Bounds on the spin states of ions of spin 1/2 and 3/2 joined by a ligand at 120°

The cluster has six orbitals and eight electrons, with model parameters in eV:
- ion A: orbital d₁ at ε = −3; U = 5
- ligand L: orbitals x and y at ε = −8; U = 4, J = 0.8
- ion B: orbitals d₁, d₂ and d₃ at ε = −9.8; U = 5, J = 0.8
Each atom has Σ εᵢnᵢ + U Σ nᵢ↑nᵢ↓, plus Kanamori's (U − 5J/2)nᵢnⱼ − 2J Sᵢ·Sⱼ + J(c†ᵢ↑c†ᵢ↓cⱼ↓cⱼ↑ + h.c.) for each pair of its orbitals. The hopping −t Σσ (c†ᵢσ cⱼσ + h.c.) has t = 1.3 for A(d₁)–L(x); t = −1.3 for B(d₁)–L(x); t = 0.75 for A(d₁)–L(y) and B(d₁)–L(y).

E(S) is this finite model's lowest energy with total spin S, measured from −40.6 eV, the rounded minimum without hopping. Which spin is lowest, and how much of the Hilbert space does a proof need?

Bounds are rounded outwards (lower ones down, upper ones up, after a tiny safety margin that can shift even round values). Unless stated otherwise, differences and percentages come from the printed numbers.

Write n(s) for an atom with n electrons and spin s. The atomic multiplets used below are
- A: 0(0) at 0; 1(1/2) at −3; 2(0) at −1
- L: 2(1) at −14.4; 2(0) at −12.8 and −11.2; 3(1/2) at −16; 4(0) at −16
- B: 2(1) at −17; 3(3/2) at −21.6; 3(1/2) at −19.2; 4(1) at −19.6; 4(0) at −18

Sort the states of spin S into classes by the multiplet on each atom. If a state's parts have lengths xₖ, then ⟨H⟩ ≥ Σ fₖxₖ² − 2Σ τₖₗxₖxₗ, where fₖ is class k's atomic energy and τₖₗ, for l < k, is the norm of the hopping between two classes. So this comparison matrix's lowest eigenvalue bounds E(S) from below. H also conserves the parity of the electron count in each of {A(d₁), L(x), L(y), B(d₁)}, B(d₂) and B(d₃), so each parity sector can have its own matrix, and E(S) is at least the least of their bounds. Numerically a lowest state lies in (even, odd, odd) for S = 1 and 2. There the matrix has 12 classes for S = 1 and four classes for S = 2.

class | A L B | f | τ to earlier rows, S = 1 | τ to earlier rows, S = 2 | x² at the bound, S = 1 | true weight
1 | 1(1/2) 4(0) 3(3/2) | 0 | – | – | 0.378 | 0.616
2 | 1(1/2) 3(1/2) 4(1) | 2 | 1.50 to 1 | 1.50 to 1 | 0.295 | 0.179
3 | 2(0) 3(1/2) 3(3/2) | 2 | 1.50 to 1 | 1.50 to 1 | 0.137 | 0.170
4 | 1(1/2) 4(0) 3(1/2) | 2.4 | 1.50 to 2 | no such state | 0.061 | 0.0004
5 | 1(1/2) 3(1/2) 4(0) | 3.6 | 1.50 to 4 | no such state | 0.005 | <10⁻⁵
6 | 2(0) 3(1/2) 3(1/2) | 4.4 | 1.50 to 4 | no such state | 0.022 | 0.001
7 | 0(0) 4(0) 4(1) | 5 | 2.12 to 2 | no such state | 0.026 | 0.006
8 | 2(0) 2(1) 4(1) | 5.6 | 1.50 to 2, 0.867 to 3, 1.23 to 6 | 1.50 to 2, 1.50 to 3 | 0.028 | 0.006
9 | 2(0) 4(0) 2(1) | 6.6 | 1.73 to 3, 1.23 to 6 | no such state | 0.009 | 0.003
10 | 2(0) 2(0) 4(1) | 7.2 | 1.50 to 2, 1.23 to 3, 0.867 to 6 | no such state | 0.022 | 0.015
11 | 2(0) 2(1) 4(0) | 7.2 | 1.50 to 5, 1.50 to 6 | no such state | 0.001 | <10⁻⁵
12 | 2(0) 2(0) 4(1) | 8.8 | 1.50 to 2, 1.23 to 3, 0.867 to 6 | no such state | 0.016 | 0.004

With their entries unrounded, the matrices' lowest eigenvalues are at least −2.231 and −1.546. Next, keep all states below a cut in f. Alone they give an upper bound. Keeping their coupling to the rest, whose own block is replaced by floors from its comparison matrix, gives a lower bound. For S = 1 the cuts keep 1, 20, 49 and 93 of 105 states. The last row is a verified diagonalization, and the others took 0.2 s in all.

method | E(1) | E(2)
classes by charge alone | ≥ −2.611 | ≥ −1.587
classes by multiplet | ≥ −2.727 | ≥ −1.587
classes by multiplet and parity | ≥ −2.231 | ≥ −1.546
cut at 1 eV | [−2.231, 0.001] | [−1.546, 0.001]
cut at 3 eV | [−2.075, −1.346] | [−1.501, −1.346]
cut at 6 eV | [−1.583, −1.420] | [−1.501, −1.500]
cut at 10 eV | [−1.583, −1.582] | [−1.501, −1.500]
all states | [−1.5822, −1.5821] | [−1.5005, −1.5004]

For S = 1 the multiplet bound in the sector shown misses the last row's upper end by 0.6489 eV, or 41% of |E(1)|, which measures the gain from hopping. Making the true state's couplings between classes all negative accounts for 0.2% of the unrounded slack; that part is interference around loops of classes. Finer classes needn't help: for S = 1, splitting the charge classes by multiplet lowers the bound. The ground state is a triplet, as the same diagonalization puts the spins not shown at or above −0.38 eV, and the quintet is 81.6 to 81.8 meV higher. Given its upper bound, the rows down to classes by multiplet and parity already exclude the other spin shown.

With every hopping scaled, the bound by multiplet and parity and a numerical eigenvector give these brackets.

factor | E(1) | E(2) | width/|E(1)|
0.25 | [−0.1422, −0.1351] | [−0.13499, −0.13425] | 5.3%
0.5 | [−0.580, −0.491] | [−0.4889, −0.4813] | 18%
1.5 | [−4.402, −2.945] | [−2.812, −2.713] | 49%
2 | [−6.885, −4.466] | [−4.169, −4.013] | 54%